Quantum energy of a crystal with the triangular structure at T = 1/8

An infinite planar crystal has lattice vectors (1, 0) and (0, 1) along two unit axes at 60°, with A of mass 1 at (0, 0). Each pair along a unit vector n has energy ½κ(n·(u − u′))² in its in-plane displacements, with κ = 6 at distance 1 and κ = 1 at distance √3. With ħ and Boltzmann's constant 1, bound W, the excess of the quantum over the classical mean energy per mode.

Bounds are rounded outwards (lower ones down, upper ones up), and the gaps between them come from the printed numbers.

W is the mean of g = T(y coth y − 1), y = 4√x, over the eigenvalues x = ω² of D, the matrix of force constants. As a sum of 2Tx/(x + ν²) over Matsubara frequencies ν, g(x) has derivatives of alternating sign. Since (a − b)² ≤ 2a² + 2b² for each spring, x is at most twice the highest ω² of one atom with the rest clamped, so x ≤ 42.

Each site has six springs of 6 and six springs of 1, so its own block of D has eigenvalues 21, 21 and it adds to tr D² 2×21² + 6×36 + 6×1 = 1104.

For k = 0, 1, …, the moments mₖ = ⟨xᵏ⟩ begin 1, 21, 552, 64695/4, 2017863/4, 130756563/8, 4340271093/8. The means of (42 − x)xᵏ begin 21, 330, 28041/4, 699327/4, 38743929/8, 1151504553/8.

A Gauss, Radau or Lobatto rule replaces the spectrum by a few weighted nodes with the same moments up to order K, fixing none, one or both ends of x's range as nodes. The others are the roots of a polynomial that is orthogonal under the weight which vanishes at those ends. The rule integrates a Hermite interpolant of g, whose remainder has one sign, so rules with a node at 0 give lower bounds and the others upper bounds.
K = 1: Lobatto gives (1/2) g(0) + (1/2) g(42), so W ≥ 1.557.
   Gauss gives g(21), so W ≤ 2.167.
K = 2: Radau gives (37/184) g(0) + (147/184) g(184/7), so W ≥ 1.948.
   Radau gives (147/184) g(110/7) + (37/184) g(42) ≈ 1.4836 + 0.6265, so W ≤ 2.111.
K = 3: Lobatto gives 0.1301 g(0) + 0.7484 g(9347/440) + 0.12147 g(42) ≈ 0 + 1.631 + 0.378, so W ≥ 2.009.
   Gauss, from the roots of 148x² − 6109x + 46593, gives 0.482855 g(10.0967) + 0.517145 g(31.1804) ≈ 0.707 + 1.379, so W ≤ 2.086.
K = 4: Radau, from the roots of 62124x² − 2961548x + 29999831, gives 0.06999 g(0) + 0.5282 g(14.60) + 0.4018 g(33.07) ≈ 0 + 0.943 + 1.105, so W ≥ 2.048.
   Radau, from the roots of 68116x² − 2414372x + 15201551, gives 0.37594 g(8.188) + 0.56222 g(27.26) + 0.061841 g(42) ≈ 0.491 + 1.397 + 0.193, so W ≤ 2.081.

Gaps are relative to the last row's midpoint, W ≈ 2.07, and some odd K are skipped.
K | W ≥ | W ≤ | gap/W
5 | 2.055 | 2.076 | 1.0%
6 | 2.062 | 2.075 | 0.63%
7 | 2.0652 | 2.0730 | 0.38%
8 | 2.0675 | 2.0725 | 0.24%
10 | 2.0692 | 2.0717 | 0.12%
12 | 2.0700 | 2.0714 | 0.068%
14 | 2.07042 | 2.07112 | 0.034%
16 | 2.07061 | 2.07102 | 0.020%
18 | 2.07071 | 2.07095 | 0.012%
These rules and 18 exact moments took 0.2 s. The Wigner–Kirkwood series begins 14 − 5888/15 + 1104128/63 − 459175936/525 ≈ −857474, with growing terms. At K = 8, knowing only x ≤ 84 gives W ≤ 2.0728, and having no ceiling W ≤ 2.0730, which multiply the gap by 1.1 and 1.1.

The derivatives of √x alternate too, so the K = 18 rules put the zero-point energy per mode at 2.19502 ≤ ⟨ω⟩/2 ≤ 2.19592.